The first gap of a non-separable three-dimensional optical lattice, without searching the zone

An atom in the infinite continuum has H = −(∂x² + ∂y² + 1.5∂z²) + V, of period 2π in each coordinate, with

V = −2 C₁ − 1.5 C₂ − 2.5 C₃ + 3 C₄ − 2.5 C₅
C₁ = cos x
C₂ = cos y
C₃ = cos z
C₄ = cos x cos z
C₅ = cos x cos y cos 2z

All quantities are dimensionless, and Eₙ(k) is the nth Bloch level. Bound Δ = min E₂(k) − max E₁(k).

Bounds are rounded outwards (lower ones down, upper ones up). Percentages and bounds on Δ come from the printed numbers.

First compare with separable potentials. For factors in [−1, 1], a product falls short of 1 by at most the sum of their shortfalls, and is at most the mean of their squares. Both bounds are exact at the origin:

−1 + cos x + cos z ≤ C₄ ≤ 1/2 + (1/4) cos 2x + (1/4) cos 2z
−2 + cos x + cos y + cos 2z ≤ C₅ ≤ 1/2 + (1/6) cos 2x + (1/6) cos 2y + (1/6) cos 4z
V ≥ V₋ = −4.25 + cos x − (5/12) cos 2x − 1.5 cos y − (5/12) cos 2y + 0.5 cos z − (5/12) cos 4z
V ≤ V₊ = 6.5 − 4.5 cos x + 0.75 cos 2x − 4 cos y − 2.5 cos z − 1.75 cos 2z

Their bands are sums of one-dimensional bands, whose edges are periodic or antiperiodic levels. Leaving out the constants:

axis | V₋: band 1 starts above | V₋: band 2 starts above | V₊: band 1 ends below
x | −0.476 | 0.678 | −2.733
y | −0.837 | 0.756 | −2.651
z | −0.084 | 0.598 | −1.915

So E₁ ≤ 6.5 − 2.733 − 2.651 − 1.915 = −0.799 and, exciting along z, E₂ ≥ −4.25 − 0.476 − 0.837 + 0.598 = −4.965. These bounds overlap, so they don't decide whether there is a gap.

Next put walls at x, y, z = ±π. Every Bloch state is allowed by free (Neumann) walls, and every state within hard (Dirichlet) walls obeys any Bloch condition. So at all k, E₂ is at least the second free level N₂, and E₁ at most the first hard level D₁. The box's states separate by parity. Term by term V ≥ −(2×1 + 1.5×1 + 2.5×1 + 3×1 + 2.5×1) = −11.5, and subdividing the cell proves V ≥ v = −6.51.

The factor cosⁿ(x/2) vanishes on the walls, and has ⟨−∂x²⟩ = n²/(8n − 4) and ⟨cos hx⟩ = n!²/[(n − h)!(n + h)!]. The product with n = 1, 3 and 3 has kinetic energy 1/4 + 9/20 + 27/40, and ⟨C₁⟩ = 1/2, ⟨C₂⟩ = 3/4, ⟨C₃⟩ = 3/4, ⟨C₄⟩ = 3/8 and ⟨C₅⟩ = 9/80. So D₁ ≤ −1.781.

N₂ is the least of the second all-even free level and the other parities' lowest ones.

In large bases of sines and cosines, Ritz's method and a Schur complement, with V ≥ −6.51 on the omitted functions, give:

walls | first function | its energy | lowest level | second level
free | 1 | 0 | [−2.170, −2.169] | [−1.369, −1.368]
free | sin(z/2) | 1.625 | [−1.61716, −1.61715] | –
free | sin(y/2) | 1 | [−0.874, −0.873] | –
free | sin(x/2) | 1.25 | [−1.601, −1.600] | –
free | sin(y/2) sin(z/2) | 2.625 | [−0.119, −0.118] | –
free | sin(x/2) sin(z/2) | 3.625 | [0.528, 0.529] | –
free | sin(x/2) sin(y/2) | 2.25 | [−0.650, −0.649] | –
free | sin(x/2) sin(y/2) sin(z/2) | 4.625 | [1.938, 1.939] | –
hard | cos(x/2) cos(y/2) cos(z/2) | −1.375 | [−1.89311, −1.89310] | –

So N₂ ≥ −1.61716, from the sin(z/2) level, D₁ ≤ −1.89310, and Δ ≥ 0.27594. Conversely, E₂ ≤ −1.61715 at k = (0, 0, 1/2) and E₁ ≥ −1.89311 at (1/2, 1/2, 1/2), so Δ ≤ 0.27596. Reflected in the walls, a box's states are Bloch states, and here the walls lose nothing within the precision. Smaller bases, with at least one function for each level, fall short of that upper bound on Δ as follows.

kinetic energy up to | free functions | N₂ ≥ | D₁ ≤ | Δ ≥ | relative shortfall | time
1 | 10 | −6.24 | −1.37 | −4.87 | 1865% | 0.2 s
2.5 | 28 | −5.18 | −1.37 | −3.81 | 1481% | 0.5 s
5 | 65 | −2.82 | −1.77 | −1.05 | 480% | 88 ms
10 | 158 | −1.679 | −1.865 | 0.186 | 33% | 0.1 s
20 | 400 | −1.6178 | −1.8918 | 0.2740 | 0.71% | 0.2 s
40 | 1050 | −1.61717 | −1.89310 | 0.27593 | 0.011% | 0.5 s

Moving one pair of walls to 0 and 2π gives N₂ ≥ −2.096 and D₁ ≤ −1.557 for x; N₂ ≥ −2.157 and D₁ ≤ −0.45 for y; N₂ ≥ −2.03 and D₁ ≤ −1.606 for z. Each of these fails to separate the bands.